Weighted clusters for the spin-1 Heisenberg model on a bond-depleted checkerboard lattice, J = (1, 1, 1)

Spins 1 sit on an infinite checkerboard lattice with 1/3 of its bonds removed. Its 2D cell has four sites (A, B1, B2, C), and B1(1,0) is B1 shifted by (1,0) cells. Each cell's eight bonds form three symmetry classes:
class 1, J₁ = 1: A–B1, A–B1(1,0), A–B2, A–B2(1,0) (making one-dimensional strands)
class 2, J₂ = 1: A–C, A–C(0,1) (making chains)
class 3, J₃ = 1: B1–B1(1,0), B2–B2(1,0) (making chains)
H = Σ J Sᵢ·Sⱼ counts each bond once, with ħ = 1. Bound the ground-state energy per site, e.

Bounds are rounded outwards (lower ones down, upper ones up), and a tiny safety margin can shift even round values. Unless stated otherwise, gaps and percentages come from the printed numbers.

Let c₁, c₂, c₃ be the means of ⟨S·S⟩ over each class. Then e = c₁ + 0.5 c₂ + 0.5 c₃. Adding angular momenta shows 2c₂ ≥ −3 on a two-arm star (A, C, C(0,1)) and 2c₁ + c₃ ≥ −3 on a triangle (A, B1, B1(1,0)). Multiplying by 0.25 and 0.5 and summing gives e ≥ −2.2500.

Any state bounds e from above. These repeat a unit along the given cell vectors, perhaps with commuting or disjoint gates on top, so that interval arithmetic can evaluate them on the infinite lattice.
optimized unit | repeated by | e ≤
eight unentangled spins | (2,0) (1,−1) | −1.25 + 10⁻⁶
eight spins with 16 commuting gates exp(−iθSᶻSᶻ), one a bond, in local axes | (2,0) (1,−1) | −1.4962
two 10-site, one 3-site and one 1-site cluster | (3,0) (0,2) | −1.4335
two 10-site, one 3-site and one 1-site cluster joined by five 3-site and two 2-site gates | (3,0) (0,2) | −1.5320

For Anderson's cluster bound, spread one cell's total couplings, 4 for c₁, 2 for c₂ and 2 for c₃, over the matching terms in a cluster, to make an operator W. Averaged over its symmetry copies, ⟨W⟩ = 4e in the ground state, so e ≥ λ/4 for its lowest eigenvalue λ. The weights can be tuned, and other terms added with weights that cancel over equivalent places, since neither changes that average. These are five of 34 clusters tried with tuned weights, each the best trade-off of bound and simplicity in its size range, except IV, picked as a weaker contrast:
I, a triangle with two of its eight neighbours: A, B1, B1(1,0), C(0,1), C
II, a triangle with two of its eight neighbours and one further site: A, B1, B1(1,0), C(0,1), C, A(0,−1)
III, A with its six neighbours and one further site: A, B1, B1(1,0), B2, B2(1,0), C, C(0,1), A(−1,0)
IV, a class-3 bond with four of its five neighbours and two further sites: B1, B1(1,0), A(1,0), A(−1,0), B1(−1,0), B1(2,0), C(1,1), C(−1,1)
V, a class-1 bond with its seven neighbours and one further site: A, B1, B1(1,0), A(−1,0), B2, B2(1,0), B1(−1,0), C(0,1), C, B2(−1,0)

The table has certified lower bounds on e, with the number of free weights in brackets. The gap is from a row's best bound to the best trial state's energy, relative to that energy's magnitude, 1.5320.
cluster | sites | bonds by class | equal weights | tuned weights | added pair terms | added four-site terms | gap | seconds
I | 5 | 2+2+1 | −1.8714 | −1.8714 (1) | −1.8714 (2) | none free | 22% | 0.2
II | 6 | 2+3+1 | −1.9778 | −1.8714 (2) | −1.8714 (4) | none free | 22% | 0.2
III | 8 | 6+2+2 | −2.0705 | −1.7501 (2) | −1.7501 (10) | −1.7501 (34) | 14% | 1
IV | 8 | 4+2+3 | −2.0107 | −1.9752 (2) | −1.9424 (6) | −1.9418 (7) | 27% | 0.9
V | 10 | 8+2+4 | −1.7856 | −1.7052 (4) | −1.6886 (20) | not run | 10% | 33
On V, tuned weights close 32% of the gap from −1.7856 and added pair terms 6.5%. The 6 sites of II beat the 8 of IV by 0.0704.

Number the sites of V from 1 to 10. Each row's terms share its weight evenly.
for | terms | equal weight | mean in a ground state of that W | tuned weight
c₁ | 1–2, 1–5 | 1 | −0.083 | 1.67
c₁ | 1–3, 1–6 | 1 | −0.494 | 1.54
c₁ | 2–4, 4–5 | 1 | −0.151 | 0.51
c₁ | 4–7, 4–10 | 1 | −1.083 | 0.28
c₂ | 1–8, 1–9 | 2 | −1.441 | 2
c₃ | 2–3, 5–6 | 1 | −1.332 | 1.37
c₃ | 2–7, 5–10 | 1 | −1.116 | 0.63
Equal weights let c₁ be −1.083 on 4–7 but −0.083 on the equivalent 1–2. Tuning gives these two terms the weights 0.14 and 0.84, and both means become −0.460 in a mixture of the tuned W's lowest states. For total Sᶻ = 0, 1, 2, 3, 4, W's lowest levels are −6.8209, −6.8209, −6.8209, −6.8172, −6.7637, and no other sector goes below the least of them. With these rounded weights, interval Cholesky factorization proves W ≥ −6.8210, so e ≥ −1.7053. The table's −1.7052 comes from a separate certificate, with the weights tuned to seven decimals.

That optimum still tells apart operators that the lattice makes equivalent. Added terms equalize the sets (a), (b) and (c) in turn, each the best of up to four tried, using six of the 16 further free weights.
set | added terms | mean just before its turn | weight
(a) | (S·S)² on 1–2, 1–5 | 1.514 | 0.25
(a) | (S·S)² on 1–3, 1–6 | 1.443 | −0.15
(a) | (S·S)² on 2–4, 4–5 | 1.421 | 0.05
(a) | (S·S)² on 4–7, 4–10 | 1.115 | −0.15
(b) | S·S on 2–6, 3–5 | −0.091 | 0.33
(b) | S·S on 2–10, 5–7 | −0.258 | −0.33
(c) | S·S on 2–5 | 0.199 | −0.07
(c) | S·S on 3–6 | 0.353 | 0.19
(c) | S·S on 7–10 | 0.182 | −0.12
The seven earlier weights are now 1.86, 1.41, 0.52, 0.21, 2, 1.25, 0.75. With this rounding, W ≥ −6.7653, so e ≥ −1.6914, a gain of 0.0139. With unrounded weights, the three steps bring 60%, 14% and 26% of the gain. The table's −1.6886 comes from a separate certificate, with all 20 free weights tuned to seven decimals.

The best lower bound is the table's entry for V with added pair terms, whose certificate isn't printed. So −1.6886 ≤ e ≤ −1.5320, which is 0.2820 to 0.4386 below the unentangled state's −1.25. Diagonalizing 12 sites with periods (2,−1) (1,1) gives an uncertified −1.4885, which the upper bound rules out for the infinite lattice.
uncertified mean | optimum of cluster V | best trial state | difference × coefficient in e
c₁ | −0.4214 | −0.5011 | −0.0797
c₂ | −1.3636 | −1.2082 | 0.0777
c₃ | −1.1707 | −0.8538 | 0.1585
The last column adds up to 0.1565, which differs from cluster V's gap of 0.1566 owing to rounding.

Retuning cluster III, without added terms, at other values of J₃ gives these bounds, beside its uncertified means:
J₃ | e ≥ | c₁ | c₂ | c₃
0.25 | −1.6251 | −1.17 | −1.17 | 1.00
0.5 | −1.5001 | −0.92 | −1.20 | 0.07
0.75 | −1.6251 | −0.62 | −1.25 | −1.00
1.25 | −2.0001 | 0.00 | −1.50 | −2.00
1.5 | −2.2501 | 0.00 | −1.50 | −2.00
2 | −2.7501 | 0.00 | −1.50 | −2.00
Used as a trial state at another J₃, the original ground state has energy e + (0.5 c₃)(J₃ − 1), which can't be below that row's bound. Since e ≤ −1.5320, J₃ = 0.5 gives c₃ ≤ (−1.5001 + 1.5320)/(−0.25) ≤ −0.127.